Is there a gap in a four-state chain with the moves 01 ↔ 02 ↔ 20 and 03 ↔ 11 ↔ 22?

Each site of an infinite chain has the states |0⟩, |1⟩, |2⟩, |3⟩, and H = Σhᵢ, where hᵢ acts on 2 consecutive sites as P₁ + P₂ + P₃, with orthogonal projectors on
P₁: |01⟩ − 2|02⟩ − |20⟩
P₂: |03⟩ + |11⟩ + 2|22⟩
P₃: the span of |23⟩, |33⟩
Bound Δ, the infimum of the positive spectrum over all finite defects and domain walls between zero-energy states.

All bounds are rounded outwards (lower ones down, upper ones up). The percentage width comes from the printed bounds, as does the percentage after “at least”, which is rounded down.

The moves conserve the count N(1) + N(2) + 2N(3). Up to period 3, the repeating patterns on which no term acts are 0, 12, 13 and 132.

Upper bounds. H maps a finite defect in such patterns only to other shapes and positions of it, and any positive level among these is at least Δ. A search of hundreds of defects for low levels gave these examples:
- …3131 13 000…, …1313 033 000… and …1313 223 000… form a closed class, which stays in place. On it 6H = [[1,1,2], [1,7,2], [2,2,10]]. Here the lowest level is (6 − √30)/6 ≤ 0.08713.
- …1313 0 3131…, …3131 1 1313…, …1313 22 1313…, …3131 03 3131… and …3131 22 3131… form a closed class, which stays in place. On it 6H = [[1,1,2,0,0], [1,2,2,1,2], [2,2,4,0,0], [0,1,0,7,2], [0,2,0,2,10]]. Here there is 1 zero mode, and the next level is (6 − √31)/6 ≤ 0.07204.
- …3131 0 1313… belongs to a closed class of 11 shapes, which stays in place. Here there are 3 zero modes, and the next level is at most 0.04780.
- …1212 23 000… reaches more than 1000 shapes. Keeping 3, 10, 40, 200, 1000 of them, always adding the narrowest neighbour (widths up to 3, 6, 16, 69, 336), and minimizing ⟨H²⟩/⟨H⟩, which ignores zero modes, gives Δ ≤ 0.780, 0.0478, 0.0451, 0.0451, 0.0451.

On 3 sites, h₁+h₂ splits the strings on which it acts into connected classes:
001 002 010 020 200: [[1,−2,0,−1,0], [−2,4,0,2,0], [0,0,1,−2,−1], [−1,2,−2,5,2], [0,0,−1,2,1]]/6, eigenvalues 0 (×3), 2/3, 4/3
the 10 strings connected to 003: characteristic polynomial x⁵(x − 1)(18x⁴ − 72x³ + 95x² − 46x + 6), eigenvalues 0 (×5), 0.203, 0.704, 1, 1.30, …
013 023 032 112 203 211 222: [[1,−2,0,0,−1,0,0], [−2,10,0,0,2,0,0], [0,0,1,1,0,0,2], [0,0,1,1,0,0,2], [−1,2,0,0,2,1,2], [0,0,0,0,1,1,2], [0,0,2,2,2,2,8]]/6, characteristic polynomial x³(108x⁴ − 432x³ + 525x² − 186x + 17), eigenvalues 0 (×3), 0.142, 0.366, 1.63, 1.86
031 103 111 122 221: [[1,0,1,0,2], [0,1,1,2,0], [1,1,2,2,2], [0,2,2,4,0], [2,0,2,0,4]]/6, eigenvalues 0 (×3), 5/6, 7/6
033 113 223: [[7,1,2], [1,1,2], [2,2,10]]/6, characteristic polynomial (x − 1)(6x² − 12x + 1), eigenvalues (6 − √30)/6, 1, (6 + √30)/6
101 102 120 (and 2 more with this spectrum): [[1,−2,−1], [−2,4,2], [−1,2,1]]/6, eigenvalues 0 (×2), 1
123 (and 8 more with this spectrum): 1
233 (and 1 more with this spectrum): 2

Lower bounds. Let εₘ be the least nonzero level of m consecutive terms with open ends. Terms more than 1 apart commute, so their products are ≥ 0, and ‖h‖ ≤ 1. Squaring the block and adding its translates, as Knabe did, then gives Δ ≥ (mεₘ − 1)/(m − 1), which no length below makes positive. More flexibly, a semidefinite program makes Σᵢⱼhᵢhⱼ/(m − |i − j|) − γΣhᵢ/m + Y⊗1 − 1⊗Y ≥ 0 on the block, where Y acts on the excited states of m − 1 terms, within each class of strings that they connect. Over all translates Y cancels and only distant products are missing, so H² ≥ γH and Δ ≥ γ.
m | largest matrix | εₘ ≥ | in the class of | unknowns in Y | γ | seconds
2 | 10 | 0.0871 | 033 | 4 | fails (≈ −0.46) | 0.03
3 | 32 | 0.0720 | 0313 | 51 | fails (≈ −0.019) | 0.09
4 | 107 | 0.0490 | 01313 | 669 | 0.0367 | 1
5 | 358 | 0.0477 | 031213 | – | not run | 0.6

What mattered at m = 4. Each version of that inequality is limited by a worst block state (uncertified), whose products at distance 0, 1, … add up to about the best γ, in units of its energy. With Y = 0 it has 8, 11, 42, 39% of its energy on successive terms, whereas Y forces equal shares.
version | % of its energy in the leading parts of h | products by distance | γ
Y = 0 | P₂: 55, P₃: 41, P₁: 4 | 1.000, −1.268, ≈0, ≈0 | none
no products beyond distance 1 | P₂: 44, P₁: 37, P₃: 19 | 1.000, −1.215 | none
full | P₂: 47, P₃: 28, P₁: 25 | 1.0000, −1.0164, 0.0525, 0.0006 | 0.0367

So 0.0367 ≤ Δ ≤ 0.0451, a width of 19% of the upper bound. The level ε₅ exceeds Δ by at least 5.7%.